The transverse-field Ising model on a polyhedron of 10 triangles and 4 quadrilaterals, at Γ = 0.5

With Pauli matrices on 11 sites, H = C − Γ Σ Xᵢ and C = Σ J ZᵢZⱼ over 23 bonds:
J = 1 on the path 1–2–…–11, 1–3, 1–7, 2–4, 2–6, 3–8, 4–6, 4–8, 4–9, 5–9, 5–10, 6–11, 7–11, 8–11
Bound the lowest energy E₀.

Bounds are rounded outwards (lower ones down, upper ones up), and the values g(b) are rounded down before they are summed. Errors come from the printed bounds.

C is least, −13, in 2 configurations, such as {1,4,6,8,10} down, which frustrates 2–3, 4–6, 4–8, 5–9, 7–11. So −13 − 11×0.5 = −18.5 ≤ E₀ ≤ −13. Give each site half of its bonds' energy, of size at most ½Σ|J|. Xᵢ anticommutes with that, so E₀ ≥ −2×√(0.5² + 1.5²) − 6×√(0.5² + 2²) − 2×√(0.5² + 2.5²) − √(0.5² + 3²) ≥ −23.672. That ignores frustration. Sharing out only 0.15C, and bounding the rest by C's minimum, E₀ ≥ −0.85×13 − 2×√(0.5² + 0.225²) − 6×√(0.5² + 0.3²) − 2×√(0.5² + 0.375²) − √(0.5² + 0.45²) ≥ −17.568.

No off-diagonal element is positive, so E₀ ≥ min Hψ/ψ over configurations, for any ψ > 0 (Barta). Take ψ = r^(C/2) with r = 0.642. If flipping site i raises C by 2bᵢ, then Hψ/ψ = Σ g(bᵢ) with g(b) = −b/2 − 0.5×0.642ᵇ, which is at least −3.036 at b = 6, −2.555 at 5, −2.085 at 4, −1.633 at 3, −1.207 at 2, −0.821 at 1, −0.5 at 0, −0.279 at −1, −0.214 at −2, −0.39 at −3, −0.944 at −4, −2.085 at −5, −4.142 at −6. The worst configuration at each value of C:
C | configurations | down spins of the worst | Hψ/ψ
−13 | 2 | {1,4,6,8,10} | 4g(3) + 7g(2) ≥ −14.981
−9 | 46 | {1,6,8,10} | 2g(5) + 2g(3) + 2g(2) + 4g(0) + g(−2) ≥ −13.004
−7 | 156 | {1,4,6,10} | g(4) + 3g(3) + 2g(2) + 4g(0) + g(−3) ≥ −11.788
−5 | 230 | {1,2,4,5,6,8,10} | 2g(4) + g(3) + 2g(2) + 2g(1) + g(−1) + 3g(−2) ≥ −10.78
−3 | 292 | {1,6,8} | 2g(5) + g(3) + g(2) + 3g(0) + 3g(−2) + g(−3) ≥ −10.482
−1 | 356 | {1,2,3,4,6,8,10} | g(3) + 4g(2) + 2g(1) + g(−1) + g(−2) + 2g(−4) ≥ −10.484
1 | 332 | {1,6,10} | g(5) + 2g(3) + 4g(0) + 2g(−2) + g(−4) + g(−5) ≥ −11.278
3 | 238 | {1…6,8,10} | g(4) + 2g(2) + 2g(1) + 2g(−1) + g(−2) + 3g(−4) ≥ −9.745
5 | 168 | {5,7,10} | g(4) + g(2) + g(1) + 2g(0) + 2g(−1) + g(−3) + 3g(−4) ≥ −8.893
7 | 128 | {1,6} | g(5) + g(3) + 2g(0) + 3g(−2) + g(−3) + 2g(−4) + g(−5) ≥ −10.193
9 | 52 | {7,10} | g(4) + g(3) + g(0) + g(−1) + 2g(−2) + 2g(−3) + 2g(−4) + g(−6) ≥ −11.735
11 | 10 | {1,10} | 2g(3) + 6g(−2) + 2g(−5) + g(−6) ≥ −12.862
13 | 20 | {1,7} | g(2) + g(1) + 3g(−2) + 3g(−3) + 2g(−4) + g(−6) ≥ −9.87
15 | 12 | {7} | g(4) + g(−1) + g(−2) + 3g(−3) + 4g(−4) + g(−6) ≥ −11.666
17 | 4 | {1} | g(3) + 3g(−2) + g(−3) + 3g(−4) + 2g(−5) + g(−6) ≥ −13.809
23 | 2 | {} | 2g(−3) + 6g(−4) + 2g(−5) + g(−6) ≥ −14.756
So Barta's bound is E₀ ≥ −14.981.

The eigenvector certifies −13.61222 ≤ E₀ ≤ −13.61221. It has mean X ≈ 0.23, and weight ≈ 0.86 on the 2 minima of C. Optimized Barta and Rayleigh bounds, with sizes counted after symmetry, and errors from that upper end relative to the 0.61221 that it gains below −13:
  log ψ ∝ C (1 parameter): −14.967 (221%) and −13.208 (66%)
  a weight per bond (8 parameters): −13.799 (31%) and −13.504 (18%)
  + ZᵢZⱼ at distance 2 (18 parameters, 0.1 s): −13.647 (5.7%) and −13.591 (3.5%)
  + all ZᵢZⱼ (20 parameters): −13.642 (4.9%) and −13.596 (2.6%)
  + any function of each bᵢ (32 parameters, 0.3 s): −13.6194 (1.2%) and −13.6091 (0.51%)
Minimizing ⟨H⟩ subject only to ⟨O†O⟩ ≥ 0 needs no enumeration. It gives −13.809 (32%; 65 moments) with O spanned by 1 and single Paulis, −13.809 (32%; 171 moments) with bond ZZ too and −13.6149 (0.44%; 1260 moments, 2 s) with all bond strings.

The two simple lower bounds at other fields, each retuned, with wC shared out among the sites and the rest bounded by C's minimum:
Γ | w | anticommutation ≥ | r | Barta ≥ | E₀ ≤
0.25 | 0.1 | −15.31 | 0.556 | −13.72 | −13.15
1 | 0.3 | −22.14 | 0.735 | −18.37 | −15.60
3 | 0.95 | −40.39 | 0.8692 | −36.75 | −34.64
10 | 1 | −112.47 | 0.9536 | −111.35 | −110.54